A nuclear rotor with two frozen quasiparticles at spin 17: bounds from sums of squares

A rigid core with rotational constants a_k = 6, 2, 1 carries a fixed angular momentum j = (9/2, 0, 11/2). Its energy is Σ a_k (S_k − j_k)², less the constant 151.75. On the 35 states of S = 17, with [S_x, S_y] = iS_z,
H = 6 S_x² + 2 S_y² + S_z² − 54 S_x − 11 S_z.
Bound the lowest eigenvalue E.

Bounds are rounded outwards (lower ones down, upper ones up). Gaps and percentages come from the printed numbers, unless stated otherwise.

A coherent state along the unit vector n has ⟨S_x²⟩ = 280.5 n_x² + 8.5, so ⟨H⟩ = 1683 n_x² + 561 n_y² + 280.5 n_z² − 918 n_x − 187 n_z + 76.5. At n = (0.31, 0, √0.9039), E ≤ 29.42. At the unrounded minimum the curvatures of ⟨H⟩/S are 44.55 and 161.1, so harmonic fluctuations would lower its 29.387 by (√161.1 − √44.55)²/4, to 20.333 (uncertified). With m the projection on the unrounded best n, the states m = 16 and 15 lie 103 and 201 above m = 17, and |⟨17|H|15⟩| ≈ 41.8. Mixing m ≥ 15 gives E ≤ 20.983, m ≥ 13 gives E ≤ 19.945, m ≥ 9 gives E ≤ 19.775 and m ≥ 1 gives E ≤ 19.771.

Berezin–Lieb. H is an integral over coherent-state projectors, which resolve the identity, of a function found by S_x → 18 n_x and S_x² → 18·18.5 n_x² − 9. So E is at least that function's minimum on the sphere. The function is 1998 n_x² + 666 n_y² + 333 n_z² − 972 n_x − 198 n_z − 81. Adding −233.1 (n² − 1) and completing squares, E ≥ −81 + 233.1 − 486²/1764.9 − 99²/99.9 ≥ −79.84.

Real squares. Adding −0.67 times the Casimir S_x² + S_y² + S_z² = 306 gives H − 205.02 = 5.33 S_x² + 1.33 S_y² + 0.33 S_z² − 54 S_x − 11 S_z. Completing each square, E ≥ 205.02 − 27²/5.33 − 5.5²/0.33 ≥ −23.42. Equality would need the sharp values S_x ≈ 5.07, S_y = 0 and S_z ≈ 16.7, against ΔS_x ΔS_y ≥ |⟨S_z⟩|/2 ≈ 8.35.

Complex squares are positive too, and bring in the commutators:
A = 5.262 S_x + 2.57 iS_y − 26.979, A†A = 27.688644 S_x² + 6.6049 S_y² − 283.926996 S_x − 13.52334 S_z + 727.866441,
B = 0.262 S_z − 0.042 iS_y − 4.215, B†B = 0.001764 S_y² + 0.068644 S_z² − 0.011004 S_x − 2.20866 S_z + 17.766225.
With −0.738 times the Casimir,
H − 225.828 = 5.262 S_x² + 1.262 S_y² + 0.262 S_z² − 54 S_x − 11 S_z = A†A/5.262 + B†B/0.262 + r S_y² − 26.979²/5.262 − 4.215²/0.262,
where r = 1.262 − 2.57²/5.262 − 0.042²/0.262 ≈ 6.0×10⁻⁵ > 0. So E ≥ 225.828 − 26.979²/5.262 − 4.215²/0.262 ≥ 19.692.

Diagonalization gives E ≤ 19.77057, which is about 9.62 below the best coherent state's 29.387. Gaps are shares of that 9.62. The ground state's unrounded moments give ⟨A†A/5.262⟩ ≈ 0.0014, ⟨B†B/0.262⟩ ≈ 0.075 and ⟨r S_y²⟩ ≈ 0.00098. The harmonic estimate is too high by 5.8%. The best sums of squares of polynomials of degree d in the spin give these bounds, beside the (uncertified) moments of their dual solutions. Each row has its own certificate, which isn't printed, so d = 1 can beat the rounded squares above.
d | operators | E ≥ | gap | ⟨S_x²⟩ | ⟨S_y²⟩ | ⟨S_z²⟩ | ⟨S_x⟩ | ⟨S_z⟩ | time
1 | 4 | 19.69401 | 0.80% | 30.22 | 16.47 | 259.31 | 5.13 | 16.09 | 30 ms
2 | 9 | 19.77050 | 0.00073% | 30.24 | 16.36 | 259.40 | 5.13 | 16.08 | 70 ms
exact | – | 19.77056 | – | 30.24 | 16.36 | 259.40 | 5.13 | 16.08 | –

For other spins, with the linear terms multiplied by S/17, the energy, that scale and each method's gap are below. The row S = 17 uses the figures above, and the others unrounded ones.
S | E ≤ | scale | Berezin–Lieb | real squares | d = 1 | d = 2
4 | 10.66 | 2.42 | 1060% | 408% | 0.84% | 0.12%
17/2 | 18.44 | 4.89 | 1048% | 438% | 1.3% | ≤0.01%
17 | 19.78 | 9.62 | 1035% | 449% | 0.80% | 0.00073%
34 | −29.69 | 19.1 | 1028% | 455% | 0.44% | ≤0.01%
68 | −337.11 | 38.0 | 1023% | 457% | 0.23% | ≤0.01%